A ground-state bootstrap for the XX ladder

Each cell n ∈ ℤ has two spins ½, with Pauli matrices (Xₙ, Yₙ, Zₙ) and (X′ₙ, Y′ₙ, Z′ₙ), and

H = Σₙ [XₙXₙ₊₁ + YₙYₙ₊₁ + X′ₙX′ₙ₊₁ + Y′ₙY′ₙ₊₁ + 2 (XₙX′ₙ + YₙY′ₙ)].

Without a trial state, bound ⟨X′ₙX′ₙ₊₁⟩ and the energy per cell, e, in every translation-invariant ground state.

Bounds are rounded outwards (lower ones down, upper ones up). Widths and percentages come from the printed bounds.

A ground state is stationary and no local operator A can lower its energy, so ⟨[H, A]⟩ = 0 and ⟨A†[H, A]⟩ ≥ 0. For example,

[H, Xₙ] = 2i(−2ZₙY′ₙ − Yₙ₋₁Zₙ − ZₙYₙ₊₁),
[H, Zₙ] = 2i(2XₙY′ₙ − 2YₙX′ₙ − Xₙ₋₁Yₙ + Yₙ₋₁Xₙ + XₙYₙ₊₁ − YₙXₙ₊₁),
[H, X′ₙ] = 2i(−2YₙZ′ₙ − Y′ₙ₋₁Z′ₙ − Z′ₙY′ₙ₊₁),
[H, Z′ₙ] = 2i(−2XₙY′ₙ + 2YₙX′ₙ − X′ₙ₋₁Y′ₙ + Y′ₙ₋₁X′ₙ + X′ₙY′ₙ₊₁ − Y′ₙX′ₙ₊₁).

A semidefinite program over locally translation-invariant density matrices on five spins (ordered 1, 1′, 2, …) gives only ⟨X′ₙX′ₙ₊₁⟩ ≤ 1. Each line adds one equation, or the real part of one inequality, rescaled and with its strings translated to the origin. It was picked for its gain and brevity, from up to 12 violated ones tried at that step. Its value at the previous optimum and the program's new bound follow. Any last steps that gained almost nothing are left out.
- A = Y′₁ − 2iX₁Z′₁: ⟨5X₁X′₁ + 2X′₁X₂ + 4Y₁Y₂ + 5X′₁X′₂ + 4Y′₁Y′₂ + 2X₁X′₂⟩ ≤ −4 (was 5.00), and still ⟨X′ₙX′ₙ₊₁⟩ ≤ 1.
- A = Y₁Y′₁: ⟨X₁X₂ + X′₁X′₂⟩ ≤ 0 (was 1.58), and now ⟨X′ₙX′ₙ₊₁⟩ ≤ 0.677.
- A = 2Y′₁ − iX₁Z′₁: ⟨5X₁X′₁ + 2X′₁X₂ + Y₁Y₂ + 5X′₁X′₂ + Y′₁Y′₂ + 2X₁X′₂⟩ ≤ −4 (was 0.93), and now ⟨X′ₙX′ₙ₊₁⟩ ≤ 0.169.
- A = X₁ + iZ₁Y′₁: ⟨2Y₁Y′₁ + Y′₁Y₂ + X₁X₂ + 2Y₁Y₂ + X′₁X′₂ + Y₁Y′₂⟩ ≤ −2 (was −0.93), and now ⟨X′ₙX′ₙ₊₁⟩ ≤ 0.128.

Starting afresh from e ≤ 5.151:
- A = Z′₁ − iY₁X′₁: ⟨2X₁X′₁ + 2Y₁Y′₁ − 2Z₁Z′₁ + Y′₁Y₂ + X₁X₂ + X′₁X′₂ + 2Y′₁Y′₂ + Y₁Y′₂⟩ ≤ −2 (was 7.19), and now e ≤ 0.673.
- A = X₁Z′₁ − Z₁X′₁: ⟨2X₁X′₁ + 2Z₁Z′₁ − 2Y′₁Y₂ + X₁X₂ + 2Y₁Y₂ + X′₁X′₂ + 2Y′₁Y′₂ − 2Y₁Y′₂⟩ ≤ 0 (was 7.15), and now e ≤ 0.001.
The short conditions tried left ⟨X′ₙX′ₙ₊₁⟩ ≥ −1 almost or wholly unchanged.

The state may be averaged over complex conjugation and over the Pauli strings that commute with H, which settles many equations. With the remaining ones that fit the window (for single strings A within it), and the inequalities of all A on k adjacent spins, the bounds are as follows. Widths are those of e, relative to the estimate |e| ≈ 4.92528 from the trial state below.

spins | k | equations | ⟨X′ₙX′ₙ₊₁⟩ | e | width / |e| | time
4 | 1 | 0 | −1 to 1 | −5.657 to 0.001 | 115% | 0.09 s
5 | 2 | 6 | −0.883 to −0.022 | −5.149 to −3.054 | 43% | 0.3 s
6 | 3 | 24 | −0.728 to −0.124 | −5.142 to −4.180 | 20% | 3 s

A matrix-product state of bond dimension 32 has ⟨X′ₙX′ₙ₊₁⟩ = −0.4239 and proves e ≤ −4.92528. On six spins:

conditions | ⟨X′ₙX′ₙ₊₁⟩
equations only | −0.928 to 0.928
equations, k = 1 | −0.928 to 0.833
equations, k = 2 | −0.784 to −0.067
equations, k = 3 | −0.728 to −0.124
e ≤ −4.92528 only | −0.825 to −0.146
equations, k = 3, e ≤ −4.92528 | −0.657 to −0.220

On six spins positivity alone gives e ≥ −5.142, and commutators add nothing to these digits. Without a trial state, the best bounds are −0.728 ≤ ⟨X′ₙX′ₙ₊₁⟩ ≤ −0.124 and −5.142 ≤ e ≤ −4.180. They come from the first table's row for six spins. The programs' certificates are not printed.